Three proposed lower bounds for three attracting masses, 1, 5 and 7

In the 3D continuum (ħ = 1), three particles with masses 1, 5 and 7 have
H = p₁²/2 + p₂²/10 + p₃²/14 − 1/r₁₂ − 3/r₁₃ − 1/r₂₃.
E is the bottom of the spectrum at zero total momentum.
Test these claims.
(a) The local energy of exp(−5r₁₂/12 − 21r₁₃/16 − 35r₂₃/24) is at least its value for a large triangle, where the 1/r terms vanish and no cosine exceeds 1: E ≥ (−5/12 − 63/16 − 35/24 − 35/16 − 35/72 − 35/32)/4.
(b) Pair 13 has at least −63/16, and particle 2, with reduced mass 40/13, is bound best when the pair is one point, so E ≥ −63/16 − (40/13)·2²/2.
(c) The local energy of exp(−5r₁₂/6 − 21r₁₃/8 − 35r₂₃/12) is −93/16 − (35/16)·cos θ₁ − (35/72)·cos θ₂ − (35/32)·cos θ₃, with θᵢ the angle at i. A triangle's cosines sum to at most 3/2, at 60°, so E ≥ −93/16 − (35/16 + 35/72 + 35/32)/2.

Final and intermediate bounds are rounded outwards (lower ones down, upper ones up) unless marked otherwise, with their coefficients rounded in the safe direction. Gaps come from the printed bounds.

1. A trial state. Any state's mean energy bounds E from above. Put r₁₂ = x + y, r₁₃ = x + z, r₂₃ = y + z, with volume r₁₂r₁₃r₂₃ dx dy dz. For the weight exp(−αx − βy − γz), let Π = αβγ. In units of 1/Π³, the overlap (the integral of 1) is 2(α + β + γ)(αβ + αγ + βγ) − 4Π, and the integral of 1/r₁₂ is 2α²β² + (α + β + γ)Π. By parts, ψ = e^(−F) has ⟨p²⟩ = ⟨∇²F⟩/2. Take ψ = exp(−r₁₂/2 − 3r₁₃/2 − 2r₂₃).
ψ² has (α, β, γ) = (4, 5, 7), Π = 140 and overlap 2·16·83 − 4·140 = 2096. 1/r₁₂ gives 2·20² + 2240 = 3040, 1/r₁₃ gives 2·28² + 2240 = 3808 and 1/r₂₃ gives 2·35² + 2240 = 4690.
Then p₁² gives (1/2)·3040 + (3/2)·3808 = 7232, p₂² gives (1/2)·3040 + 2·4690 = 10900 and p₃² gives (3/2)·3808 + 2·4690 = 15092. The kinetic energy is (1/2)·7232 + 0.1·10900 + (1/14)·15092 = 5784 and the net attraction is 3040 + 3·3808 + 4690 = 19154.
Multiplying the exponents by λ gives ⟨H⟩ ≤ 2.7596λ² − 9.1383λ. At λ ≈ 1.656, E ≤ −9.1383²/(4·2.7596) ≤ −7.565.

2. A bound that holds. Each of these momenta is conjugate to its pair's separation, and is squared using p₁ + p₂ + p₃ = 0:
k₁₂ = 0.6p₁ − 0.4p₂, k₁₂² = 0.6p₁² + 0.4p₂² − 0.24p₃²
k₁₃ = 5p₁/6 − p₃/6, k₁₃² = 5p₁²/6 − 5p₂²/36 + p₃²/6
k₂₃ = 3p₂/4 − p₃/4, k₂₃² = −3p₁²/16 + 3p₂²/4 + p₃²/4
The kinetic energy is at least 0.182k₁₂² + 0.497k₁₃² + 0.128k₂₃², term by term:
p₁²: 0.6·0.182 + (5/6)·0.497 − (3/16)·0.128 ≤ 1/2
p₂²: 0.4·0.182 − (5/36)·0.497 + (3/4)·0.128 ≤ 0.1
p₃²: −0.24·0.182 + (1/6)·0.497 + (1/4)·0.128 ≤ 1/14
As ak² − g/r ≥ −g²/(4a), E ≥ −(1/0.182 + 9/0.497 + 1/0.128)/4 ≥ −7.854.

3. The claims.
(a) comes to −2.395 (rounded down), and is false: the trial state lies at least 5.17 below it. Those exponents are half the cusp values, so −1/(2r₁₂) − 3/(2r₁₃) − 1/(2r₂₃) is left over and the local energy has no lower bound.
(b) comes to −10.092 (rounded down), and is sound. In Jacobi coordinates the kinetic energy has no cross term, and at fixed r₁₃ the outer part can be shared as 1 : 1 between two atoms.
(c) comes to about −7.696, which the bounds here don't decide. The argument fails. With unequal weights the equilateral triangle isn't the worst: the cosine terms reach 35/16 + 35/32 − 35/72 ≈ 2.795, not 1.884.

Result: −7.854 ≤ E ≤ −7.565. Relative to the trial state's total binding, 7.565, the gaps are 3.8% (shared kinetic energy) and 33.4% (claim (b)).